Order of two Bloch levels at K in a hexagonal lattice with space group P6mm

A particle in the infinite continuum has H = −∇² + V, with

V = 0.05 C₁ + 0.05 C₂
C₁ = cos z
C₂ = [cos x + cos y + cos(x − y)] sin z

The coordinates are the phases bᵢ·r of the cell's reciprocal basis, so ∇² = ∂x² + ∂x∂y + ∂y² + 0.25∂z², with energies in units of ħ²b₁²/2m. Reciprocal vectors G = (h, j, l) have integer entries, and |G|² = h² + hj + j² + 0.25l².

At Bloch vectors ±k, with k = (1/3, 1/3, 0), sector A is even under (x, y, z) → (−x, −x + y, z), and odd under (−x + y, y, z). Sector B is odd under (−x, −x + y, z) and (x, x − y, z). Bound their lowest levels, E_A and E_B, and Δ = E_B − E_A.

Bounds are rounded outwards (lower ones down, upper ones up). Percentages and bounds on Δ come from the printed numbers.

Term by term V ≥ −(0.05×1 + 0.05×3) = −0.2, and subdividing the cell proves V ≥ v = −0.159.

Sector A has symmetrized waves of kinetic energy 1/3, 7/12, 7/12, …, of which eleven are needed.

function | kinetic energy t | mean square
f₁ = sin(2x/3 − y/3) − sin(x/3 − 2y/3) − sin(x/3 + y/3) | 1/3 | 3/2
f₂ = [sin(2x/3 − y/3) − sin(x/3 − 2y/3) − sin(x/3 + y/3)] sin z | 7/12 | 3/4
f₃ = [sin(2x/3 − y/3) − sin(x/3 − 2y/3) − sin(x/3 + y/3)] cos z | 7/12 | 3/4
f₄ = sin(4x/3 − 2y/3) − sin(2x/3 − 4y/3) − sin(2x/3 + 2y/3) | 4/3 | 3/2
f₅ = [sin(2x/3 − y/3) − sin(x/3 − 2y/3) − sin(x/3 + y/3)] sin 2z | 4/3 | 3/4
f₆ = [sin(2x/3 − y/3) − sin(x/3 − 2y/3) − sin(x/3 + y/3)] cos 2z | 4/3 | 3/4
f₇ = [sin(4x/3 − 2y/3) − sin(2x/3 − 4y/3) − sin(2x/3 + 2y/3)] sin z | 19/12 | 3/4
f₈ = sin(5x/3 − 4y/3) + sin(5x/3 − y/3) − sin(4x/3 − 5y/3) − sin(4x/3 + y/3) − sin(x/3 − 5y/3) − sin(x/3 + 4y/3) | 7/3 | 3
f₉ = [sin(4x/3 − 2y/3) − sin(2x/3 − 4y/3) − sin(2x/3 + 2y/3)] cos 2z | 7/3 | 3/4
f₁₀ = [sin(5x/3 − 4y/3) + sin(5x/3 − y/3) − sin(4x/3 − 5y/3) − sin(4x/3 + y/3) − sin(x/3 − 5y/3) − sin(x/3 + 4y/3)] sin z | 31/12 | 3/2
f₁₁ = [sin(5x/3 − 4y/3) + sin(5x/3 − y/3) − sin(4x/3 − 5y/3) − sin(4x/3 + y/3) − sin(x/3 − 5y/3) − sin(x/3 + 4y/3)] cos 2z | 10/3 | 3/2

C₁f₁ = f₃
C₂f₁ = f₂ − f₇ + (1/2) f₁₀
Vf₁ = 0.05 f₂ + 0.05 f₃ − 0.05 f₇ + 0.025 f₁₀
C₁f₂ = (1/2) f₅
C₂f₂ = (1/2) f₁ − (1/2) f₄ − (1/2) f₆ + (1/4) f₈ + (1/2) f₉ − (1/4) f₁₁
Vf₂ = 0.025 f₁ − 0.025 f₄ + 0.025 f₅ − 0.025 f₆ + 0.0125 f₈ + 0.025 f₉ − 0.0125 f₁₁

So f₁ has energy θ = 1/3, and squared couplings (after normalization) w₂ = 0.05²/2 = 0.00125, w₃ = 0.05²/2 = 0.00125, w₇ = 0.05²/2 = 0.00125 and w₁₀ = 0.025² = 0.000625. Orthogonal to f₁ and f₂, H ≥ t + v ≥ 7/12 − 0.159 = 1273/3000. So E = 0.3156 is a lower bound if the Schur complement of H − E on f₁ and f₂ is nonnegative. Each other function lowers that by at most the product of its couplings over t + v − E, which leaves 3/2 × [[a, b], [b, c]], with
a = 133/7500 − 0.00125/(1631/15000) − 0.00125/(16631/15000) − 0.000625/(31631/15000) ≥ 0.00481
c = 251/1875 − 0.00125/(12881/15000) − 0.000625/(27881/15000) − (1/6400)/(42881/15000) ≥ 0.13202
b = 0.025
As a > 0 and ac ≥ b², E_A ≥ 0.3156. From above, f₁ + u f₂ has energy (1/3 + 0.05 u + (7/24) u²)/(1 + 0.5 u²), and u = −0.2 gives E_A ≤ 0.3285.

Sector B starts at t = 1/3, 7/12, 7/12, …, of which eleven are needed.

function | t | mean square
g₁ = cos(2x/3 − y/3) − cos(x/3 + y/3) | 1/3 | 1
g₂ = cos(2x/3 − y/3) cos z − cos(x/3 + y/3) cos z | 7/12 | 1/2
g₃ = cos(2x/3 − y/3) sin z − cos(x/3 + y/3) sin z | 7/12 | 1/2
g₄ = cos(2x/3 − y/3) cos 2z − cos(x/3 + y/3) cos 2z | 4/3 | 1/2
g₅ = cos(2x/3 − y/3) sin 2z − cos(x/3 + y/3) sin 2z | 4/3 | 1/2
g₆ = cos(4x/3 − 2y/3) sin z − cos(2x/3 + 2y/3) sin z | 19/12 | 1/2
g₇ = cos(4x/3 − 2y/3) sin 2z − cos(2x/3 + 2y/3) sin 2z | 7/3 | 1/2
g₈ = cos(5x/3 − y/3) sin z − cos(4x/3 + y/3) sin z | 31/12 | 1/2
g₉ = cos(5x/3 − 4y/3) sin z − cos(x/3 + 4y/3) sin z | 31/12 | 1/2
g₁₀ = cos(5x/3 − y/3) sin 2z − cos(4x/3 + y/3) sin 2z | 10/3 | 1/2
g₁₁ = cos(5x/3 − 4y/3) sin 2z − cos(x/3 + 4y/3) sin 2z | 10/3 | 1/2

C₁g₁ = g₂
C₂g₁ = −(1/2) g₃ − (1/2) g₆ + (1/2) g₈ + (1/2) g₉
Vg₁ = 0.05 g₂ − 0.025 g₃ − 0.025 g₆ + 0.025 g₈ + 0.025 g₉
C₁g₂ = (1/2) g₁ + (1/2) g₄
C₂g₂ = −(1/4) g₅ − (1/4) g₇ + (1/4) g₁₀ + (1/4) g₁₁
Vg₂ = 0.025 g₁ + 0.025 g₄ − 0.0125 g₅ − 0.0125 g₇ + 0.0125 g₁₀ + 0.0125 g₁₁

Here θ = 1/3, and w₂ = 0.05²/2 = 0.00125, w₃ = 0.025²/2 = 0.0003125, w₆ = 0.025²/2 = 0.0003125, w₈ = 0.025²/2 = 0.0003125 and w₉ = 0.025²/2 = 0.0003125. Keeping g₁ and g₂, with E = 0.3247 below 7/12 − 0.159:
a = 259/30000 − 0.0003125/(2989/30000) − 0.0003125/(32989/30000) − 0.000625/(62989/30000) ≥ 0.00491
c = 7759/60000 − (1/2560)/(25489/30000) − (1/12800)/(55489/30000) − (1/6400)/(85489/30000) ≥ 0.12875
b = 0.025
As a > 0 and ac ≥ b², E_B ≥ 0.3247. From above, g₁ + u g₂ has energy (1/3 + 0.05 u + (7/24) u²)/(1 + 0.5 u²), and u = −0.2 gives E_B ≤ 0.3285.

So far −0.0038 ≤ Δ ≤ 0.0129, which leaves the order open. Now let P project on a sector's n functions of least kinetic energy, listed above or not. Ritz's upper bound ignores the rest. Schur's lower bound keeps the couplings to them, but lowers V to −0.159 among them. Aronszajn's lowers W = V + 0.159 ≥ 0 to WP(PWP)⁻¹PW, and also bounds the second level, which Temple's inequality needs.

sector | n | Ritz (upper) | Schur | Aronszajn | Temple | (upper − best lower)/splitting | time
A | 1 | 0.334 | 0.310 | 0.312 | 0.285 | 510% | 4 ms
A | 3 | 0.3238 | 0.3222 | 0.3222 | 0.3161 | 37% | 4 ms
A | 8 | 0.32269 | 0.32236 | 0.32236 | 0.32008 | 7.7% | 4 ms
A | 19 | 0.32238313 | 0.32238278 | 0.32238278 | 0.32237754 | 0.0081% | 5 ms
A | 44 | 0.32238281 | 0.32238279 | 0.32238279 | 0.32238272 | 0.00046% | 8 ms
B | 1 | 0.334 | 0.318 | 0.319 | 0.305 | 348% | 3 ms
B | 3 | 0.32724 | 0.32663 | 0.32663 | 0.32349 | 14% | 3 ms
B | 8 | 0.32698 | 0.32667 | 0.32667 | 0.32452 | 7.2% | 4 ms
B | 21 | 0.3266980 | 0.3266950 | 0.3266950 | 0.3266639 | 0.070% | 6 ms
B | 55 | 0.32669519 | 0.32669517 | 0.32669517 | 0.32669481 | 0.00046% | 11 ms

Hence 0.00431236 ≤ Δ ≤ 0.00431240, and A is lower. Among all the levels at this k (uncertified), E_A is band 1 and E_B is shared by bands 2 and 3.

First-order perturbation theory gives Δ = 0, missing the splitting. Second order gives 1/3 − 0.0025/0.25 − 0.00125/1.25 − 0.000625/2.25 ≈ 0.322056 for A, which is provably too low, by about 7.6% of |Δ|. For B it gives 1/3 − 0.0015625/0.25 − 0.0003125/1.25 − 0.000625/2.25 ≈ 0.326556, which is provably too low, by about 3.2% of |Δ|.

Against E_A ≈ 0.3223828, at n = 8 the Ritz value, 0.3226811, is 0.0002983 too high and the Schur bound, 0.3223626, is 0.0000202 too low. The omitted part of the state has mean kinetic energy 2.6 and mean potential −0.02 (uncertified), where the bound assumes −0.159. Giving every omitted function the least of their kinetic energies, 7/3, makes the Schur bound 0.3223206, which multiplies its error by 3.1. Using the floor −0.2 instead makes the Schur bound 0.3223562, which multiplies its error by 1.3.